Making a bootstrap see the offset charge of a loop of three Josephson junctions

Superconducting islands 1 and 2 and the ground, 0, are joined by the junctions 1–0, 1–2 (area 0.5) and 2–0 (area 2). A junction of the default area, 1, has capacitance C and Josephson energy 0.5, in units of e²/2C. A further capacitance C joins 1–2. H = 4(n − g)ᵀc⁻¹(n − g) + V, where c is the capacitance matrix in units of C, nⱼ = −i ∂/∂φⱼ counts Cooper pairs, with no cut-off, the offset charges are g = (0.3, 0.25), and
  V = −0.5 cos φ₁ − cos φ₂ − 0.25 cos(φ₁ − φ₂).
Bound the ground energy E₀.

Bounds, including those on the charging energy, ε and the shift, are rounded outwards (lower ones down, upper ones up). Gaps and percentages come from the printed numbers.

Here c = [2.5, −1.5; −1.5, 3.5], so the charging energy at g = 0 is (28n₁² + 24n₁n₂ + 20n₂²)/13. With the offsets it is (2800n₁² + 2400n₁n₂ + 2000n₂² − 2280n₁ − 1720n₂ + 557)/1300. With uⱼ = exp(iφⱼ), n − g has the same commutators as n, so squares alone can't prove more than the ground energy at g = 0. But charges are integers, which makes each of these products P nonnegative:
  n₁(n₁ − 1), n₂(n₂ − 1), (n₁ + n₂)(n₁ + n₂ − 1), (n₁ − n₂)(n₁ − n₂ − 1)

Subtracting
  0.6n₁(n₁ − 1) + 0.3(n₁ + n₂)(n₁ + n₂ − 1)
leaves the charging energy (1630n₁² + 1620n₁n₂ + 1610n₂² − 1110n₁ − 1330n₂ + 557)/1300, which is at least 0.1865 for all real n. Its offset can only raise the energy, so E₀ ≥ 0.1865 + min ε, where ε is the local energy of any exp F under (163n₁² + 162n₁n₂ + 161n₂²)/130 + V. Take
  F = 0.29 cos φ₁ + 0.47 cos φ₂ + 0.21 cos(φ₁ − φ₂)
  ∂₁F = −0.29 sin φ₁ − 0.21 sin(φ₁ − φ₂)
  ∂₂F = −0.47 sin φ₂ + 0.21 sin(φ₁ − φ₂)
  ε = (−564174 − 512520 cos φ₁ − 1186476 cos φ₂ + 137083 cos 2φ₁ + 220806 cos(φ₁ + φ₂) − 190406 cos(φ₁ − φ₂) + 355649 cos 2φ₂ + 99876 cos(2φ₁ − φ₂) + 157920 cos(φ₁ − 2φ₂) + 71442 cos(2φ₁ − 2φ₂))/2600000
A sum of squares proves ε ≥ −0.7, so E₀ ≥ −0.5135. On the charge states (0, −1), (0, 0), (0, 1), (1, −1), (1, 0),
  H = [3.29, −0.5, 0, −0.25, 0; −0.5, 557/1300, −0.5, −0.125, −0.25; 0, −0.5, 837/1300, 0, −0.125; −0.25, −0.125, 0, 2397/1300, −0.5; 0, −0.25, −0.125, −0.5, 1077/1300],
and the vector (0.16, 1, 0.71, 0.2, 0.45) gives E₀ ≤ −0.142.

Level L imposes ⟨O†O⟩ ≥ 0 on products of up to L of V's exponentials, or up to L − 1 and one charge, and ⟨O†PO⟩ ≥ 0 on products of up to L − 1. The duals are checked exactly. The gap is the distance to the best upper bound, relative to the shift E₀(g) − E₀(0) ≈ 0.163.

L | free moments | lower bound without P | with P | gap | seconds
1 | 20 | −0.58 | −0.51 | 1.7 | 0.02
2 | 98 | −0.4104 | −0.2480 | 0.084 | 0.3
3 | 248 | −0.3988 | −0.23488 | 0.0034 | 11

A trial state with all |nⱼ| ≤ 15 gives E₀ ≤ −0.23432. At g = 0, the last bound without P and a similar trial state put E₀(0) in [−0.3988, −0.39762], so the shift lies in [0.16274, 0.16448]. At level 2 the heaviest term with P is about 0.65 O†PO, with P = n₁(n₁ − 1) and O ≈ 1 − 0.1u₁ + 0.1u₂ + 0.1u₂⁻¹ − 0.1u₁⁻¹ − 0.1u₁⁻¹u₂, rounded to tenths and without any smaller terms.

kept at level 2 (selected cases) | lower bound | part of the full gain
no P | −0.4104 | 0%
only ⟨P⟩ ≥ 0 | −0.3507 | 36.8%
only single islands' P | −0.2760 | 82.8%
only P = n₁(n₁ − 1) | −0.3114 | 61.0%
only P = n₂(n₂ − 1) | −0.3821 | 17.4%
only P = (n₁ + n₂)(n₁ + n₂ − 1) | −0.3391 | 43.9%
everything | −0.2480 | 100%

The last optimum without P has ⟨n⟩ = g, and its least ⟨P⟩ is ⟨n₁(n₁ − 1)⟩ = −0.15, which no integer charge allows.

As the first offset varies, with the products P shifted to follow it:

g₁ | E₀, from level 2 and a trial state
0 | [−0.378, −0.360]
0.2 | [−0.304, −0.289]
0.4 | [−0.207, −0.190]
0.6 | [−0.253, −0.231]
0.8 | [−0.357, −0.337]